A donor in a parabolic well

The confinement has ω_z = 1. In effective atomic units and without spin, H = ½p² + ½z² − 1/r. Enclose E, the lowest level with L_z = m = 1 and even parity under z → −z, in the 3D continuum.

Bounds, including intermediate ones, are rounded outwards (lower ones down, upper ones up). Gaps and percentages come from the printed numbers.

Expanded, H = H₀ − 1/r with H₀ = ½p² + ½z². Its spectrum in the sector starts at E₀ = 0.5·1 = 0.5.

Dropping the harmonic terms leaves the Coulomb level n = 2, so E ≥ −1/8. Giving 0.285p² to the attraction puts its level n = 2 at −0.125/0.57. Then H₀ − 0.285p² starts at 0.5·√0.43 ≥ 0.3278. Together, E ≥ 0.1085. From above, the trial function r e^(−λr) with nℓ = 2p has ⟨H⟩ = 0.5λ² − 0.5λ + 0.75/λ², and λ = 1.3 gives E ≤ 0.6388.

To prove E ≥ ε, show that H − ε has no negative eigenvalue. For a share t of the kinetic energy, write H − ε = [t(p² + λ²)/2 − 1/r] + W. The bracket is diagonal in the Sturmians, which are Coulomb functions with the common exponent λ and ⟨1/r⟩ = 1. Its entries are tλn − 1, with n = radial nodes + ℓ + 1, so only the first few are negative. If W ≥ 0, then W ≥ WP(PWP)⁻¹PW for any projector P (Aronszajn), and with P on a few Sturmians that leaves a finite matrix. For one function φ, with w = ⟨s, Wφ⟩ on each Sturmian s, the determinant changes sign, so that one negative eigenvalue is lifted, if ⟨φ, Wφ⟩ + Σw²/(tλn − 1) < 0. Sturmians left out of a table have w = 0.

Take t = 0.25, λ = 1.5 and ε = 0.15. Then H₀ − 0.125p² starts at 0.5·√0.75 ≥ 0.43301. That is at least ε + tλ²/2 = 0.43125, so W ≥ 0. For the single Sturmian φ with nℓ = 2p,
  Wφ = [2.25/r − 1.275 + ½z²]φ.
The table has each operator's element between s and φ at λ = 1. By scaling, w is their sum with the weights −1.275/1.5 = −0.85 and 0.5/1.5³ ≈ 0.14815, plus 2.25 for s = φ.
s (nℓ) | overlap | z² | w | tλn − 1 | w²/(tλn − 1)
2p | 2 | 3 | 0.9945 | −0.25 | −3.956
3p | −1 | −9/2 | 0.1833 | 0.125 | 0.2688
4p | 0 | 9√10/10 | 0.4216 | 0.5 | 0.3555
4f | 0 | 8√15/5 | 0.9181 | 0.5 | 1.686
5p | 0 | −3√5/10 | −0.09938 | 0.875 | 0.01129
5f | 0 | −2√30/5 | −0.3246 | 0.875 | 0.1204
The last column and ⟨φ, Wφ⟩ = 0.9945 add up to −0.52 < 0. That lifts the bracket's only negative entry, so E ≥ 0.15.

Now P takes all Sturmians with n ≤ N. The upper bound is Rayleigh–Ritz's in the same shells, with its own λ, and both are checked in interval arithmetic.
N | functions | λ | t | lower | upper | gap/binding | seconds, given λ
2 | 1 | 1.5 | 0.25 | 0.15 | 0.64 | 2.5 | 0.01
3 | 2 | 1.1 | 0.35 | 0.19 | 0.59 | 2.1 | 0.01
4 | 4 | 1.7 | 0.17 | 0.209 | 0.405 | 1.0 | 0.01
6 | 9 | 2 | 0.112 | 0.245 | 0.344 | 0.51 | 0.01
8 | 16 | 2 | 0.1 | 0.268 | 0.323 | 0.28 | 0.01
11 | 30 | 2 | 0.094 | 0.287 | 0.3124 | 0.13 | 0.01
15 | 56 | 2 | 0.088 | 0.2996 | 0.3067 | 0.036 | 0.02
21 | 110 | 2.5 | 0.057 | 0.30422 | 0.30530 | 0.0055 | 0.03
29 | 210 | 2.5 | 0.057 | 0.305073 | 0.3051467 | 3.8e-4 | 0.07
41 | 420 | 3 | 0.041 | 0.3051379 | 0.30513949 | 8.2e-6 | 0.3
52 | 676 | 3 | 0.041 | 0.305139343 | 0.305139391 | 2.5e-7 | 1
The binding energy obeys 0.194860609 ≤ E₀ − E ≤ 0.194860657, and relative gaps use its lower end. The earlier lower bounds fall short of the best upper one by 221% (free atom), 101% (shared kinetic energy) and 80% (one-function projection). For a host like GaN (mass 0.22, permittivity 9.5) the energy unit is 66.3 meV, so this level lies about 12.9 meV below E₀.

Keeping only the lowest angular momenta, at N = 29 and the same λ, with t searched afresh:
max ℓ | its weight in ψ at N = 52 (uncertified) | lower | upper
1 | 0.7320 | 0.10 | 0.58
3 | 0.1850 | 0.19 | 0.395
5 | 0.0557 | 0.242 | 0.342
7 | 0.0179 | 0.267 | 0.321
9 | 0.0060 | 0.284 | 0.3123

The best Ritz function's moments (uncertified), with the first trial's in brackets, are ⟨1/r⟩ ≈ 0.360 (0.650), ⟨x² + y²⟩ ≈ 14.4 (3.55) and ⟨z²⟩ ≈ 0.485 (0.888).

Other levels, bounded the same way:
sector | level | lower | upper | level − E ≥ | ≤
m = 0, even in z | 1 | −0.24594 | −0.24589 | −0.55108 | −0.55102
m = 0, odd in z | 1 | 1.06623 | 1.06626 | 0.76109 | 0.76113
m = 1, odd in z | 1 | 1.33167 | 1.33171 | 1.02653 | 1.02658

Varying a factor on the confining frequencies:
factor | E₀ | binding at least | at most
0.3 | 0.15 | 0.17443 | 0.17444
0.7 | 0.35 | 0.18933 | 0.18934
1 | 0.5 | 0.19486 | 0.19487
1.4 | 0.7 | 0.19953 | 0.19956